The order of the low levels of LiHe₂H⁶⁺ (line, R = 2 bohr)

Two electrons move in the continuum around fixed nuclei: Li, He(1), H and He(2) lie on a line in that order, with spacing R, where R = 2. In atomic units Ĥ = h₁ + h₂ + 1/r₁₂, with h = −∇²/2 − 3/r_Li − 2/r_He(1) − 1/r_H − 2/r_He(2). Energies omit the nuclear repulsion, 2·2/2 + 6/2 + 3/4 + 4/4 + 6/6 = 7.75. The point group is C∞v, of whose rotations about the z axis only multiples of 45° are used to sort the states. Levels are numbered 1¹Σ⁺, 2¹Σ⁺, … in each sector. How much of their order can be proved?

Bounds are rounded outwards (lower ones down, upper ones up). Gaps come from the printed numbers.

The states of h below −1.72 are counted by the eigenvalues above 1 of its Birman–Schwinger kernel. Expanding that in 1540 Sturmians, with a bound on the rest, shows that eigenvalue number 17 is at most 0.976, so there are only 16: 8×σ + 3×π + δ. Gaussian orbitals |i⟩ approximate those, and 2×π + 6×σ more allow for correlation. Bounds on their residuals prove h ≥ Σ eᵢ|i⟩⟨i| − 1.72(1 − P), where P projects on all 26. These are the main ones used below, with their radius about the centre of charge, their mean inverse distance from each kind of centre (which shows where they sit) and their e:

orbital | √⟨r²⟩ | ⟨1/r_Li⟩ | ⟨1/r_He(1)⟩ | ⟨1/r_H⟩ | ⟨1/r_He(2)⟩ | e
1σ | 2.53 | 2.98 | 0.52 | 0.25 | 0.17 | −6.103
2σ | 1.04 | 0.56 | 2.02 | 0.49 | 0.25 | −4.489
3σ | 3.37 | 0.18 | 0.28 | 0.61 | 1.84 | −3.559
4σ | 2.01 | 0.38 | 0.60 | 1.05 | 0.58 | −3.012
1π | 2.3 | 0.68 | 0.62 | 0.33 | 0.20 | −2.743
5σ | 2.2 | 0.74 | 0.84 | 0.49 | 0.30 | −2.572
2π | 2.4 | 0.50 | 0.52 | 0.46 | 0.28 | −2.284

Without repulsion a configuration has its bare energy, the sum of its e. A state with an electron outside P is only known to lie above −6.103 − 1.72 = −7.823, a ceiling on every bound from these orbitals. Bazley's projection restores part of the repulsion: by Cauchy–Schwarz, 1/r₁₂ is at least the operator that is (Q r₁₂ Q)⁻¹ on a set Q of configurations and 0 elsewhere, so that replacement lowers every level. Here Q holds all 676 products, and the true Ĥ in the same space gives upper bounds (23 s). Each gap is relative to the level's distance below the one-electron ion at −6.098.

level | leading configuration (uncertified) | its bare energy | lower | upper | gap
1¹Σ⁺ | (1σ)² 87% | −6.103 − 6.103 = −12.206 | −10.684 | −10.527 | 3.5%
1³Σ⁺ | 1σ 2σ 99% | −6.103 − 4.489 = −10.592 | −10.086 | −10.071 | 0.38%
2¹Σ⁺ | 1σ 2σ 88% | −6.103 − 4.489 = −10.592 | −10.028 | −9.984 | 1.1%
2³Σ⁺ | 1σ 3σ over 99% | −6.103 − 3.559 = −9.662 | −9.485 | −9.473 | 0.36%
3¹Σ⁺ | 1σ 3σ over 99% | −6.103 − 3.559 = −9.662 | −9.485 | −9.472 | 0.39%
3³Σ⁺ | 1σ 4σ 94% | −6.103 − 3.012 = −9.115 | −8.807 | −8.798 | 0.33%
4¹Σ⁺ | 1σ 4σ 91% | −6.103 − 3.012 = −9.115 | −8.799 | −8.786 | 0.48%
1³Π | 1σ 1π 83% | −6.103 − 2.743 = −8.846 | −8.314 | −8.295 | 0.86%
1¹Π | 1σ 1π 77% | −6.103 − 2.743 = −8.846 | −8.298 | −8.275 | 1.1%
4³Σ⁺ | 1σ 5σ 87% | −6.103 − 2.572 = −8.675 | −8.110 | −8.079 | 1.6%
5¹Σ⁺ | 1σ 5σ 63% | −6.103 − 2.572 = −8.675 | −8.045 | −7.983 | 3.3%
2³Π | 1σ 2π 57% | −6.103 − 2.284 = −8.387 | −7.984 | −7.961 | 1.2%
2¹Π | 1σ 2π 44% | −6.103 − 2.284 = −8.387 | −7.967 | −7.935 | 1.7%

The same calculation puts every other level at −7.925 or above, so exactly 5·1 + 2·2 + 4·3 + 2·6 = 33 states lie lower, counting each level's spin and spatial degeneracy. The proved order is 1¹Σ⁺ < 1³Σ⁺ < 2¹Σ⁺ < {2³Σ⁺, 3¹Σ⁺} < {3³Σ⁺, 4¹Σ⁺} < {1³Π, 1¹Π} < 4³Σ⁺ < {5¹Σ⁺, 2³Π, 2¹Π}, with chains of overlapping enclosures in braces. Within braces, 5¹Σ⁺ lies below 2¹Π.

Separate Temple–Lehmann bounds with correlated Gaussians narrow 1¹Σ⁺ to [−10.5395434, −10.5394694], 1³Σ⁺ to [−10.072468, −10.072360] and 1³Π to [−8.30376, −8.29982]. That sharpens the order to 1¹Σ⁺ < 1³Σ⁺ < 2¹Σ⁺ < {2³Σ⁺, 3¹Σ⁺} < {3³Σ⁺, 4¹Σ⁺} < 1³Π < 1¹Π < 4³Σ⁺ < {5¹Σ⁺, 2³Π, 2¹Π}. Within braces, 5¹Σ⁺ lies below 2¹Π.

Where one configuration makes up at least half of both a triplet and a singlet of the same symmetry, the best of these enclosures test Hund's rule. The means are those of the pure configuration in each spin:

configuration | levels | ⟨r₁₂⟩ | ⟨1/r₁₂⟩ | singlet − triplet | lower level
1σ 2σ | 1³Σ⁺, 2¹Σ⁺ | 2.10, 2.05 | 0.521, 0.574 | [0.044360, 0.088468] | triplet
1σ 3σ | 2³Σ⁺, 3¹Σ⁺ | 5.74, 5.74 | 0.179, 0.180 | [−0.012, 0.013] | undecided
1σ 4σ | 3³Σ⁺, 4¹Σ⁺ | 3.64, 3.62 | 0.348, 0.384 | [−0.001, 0.021] | undecided
1σ 1π | 1³Π, 1¹Π | 1.93, 1.86 | 0.626, 0.704 | [0.00182, 0.02876] | triplet
1σ 5σ | 4³Σ⁺, 5¹Σ⁺ | 2.29, 2.23 | 0.598, 0.729 | [0.034, 0.127] | triplet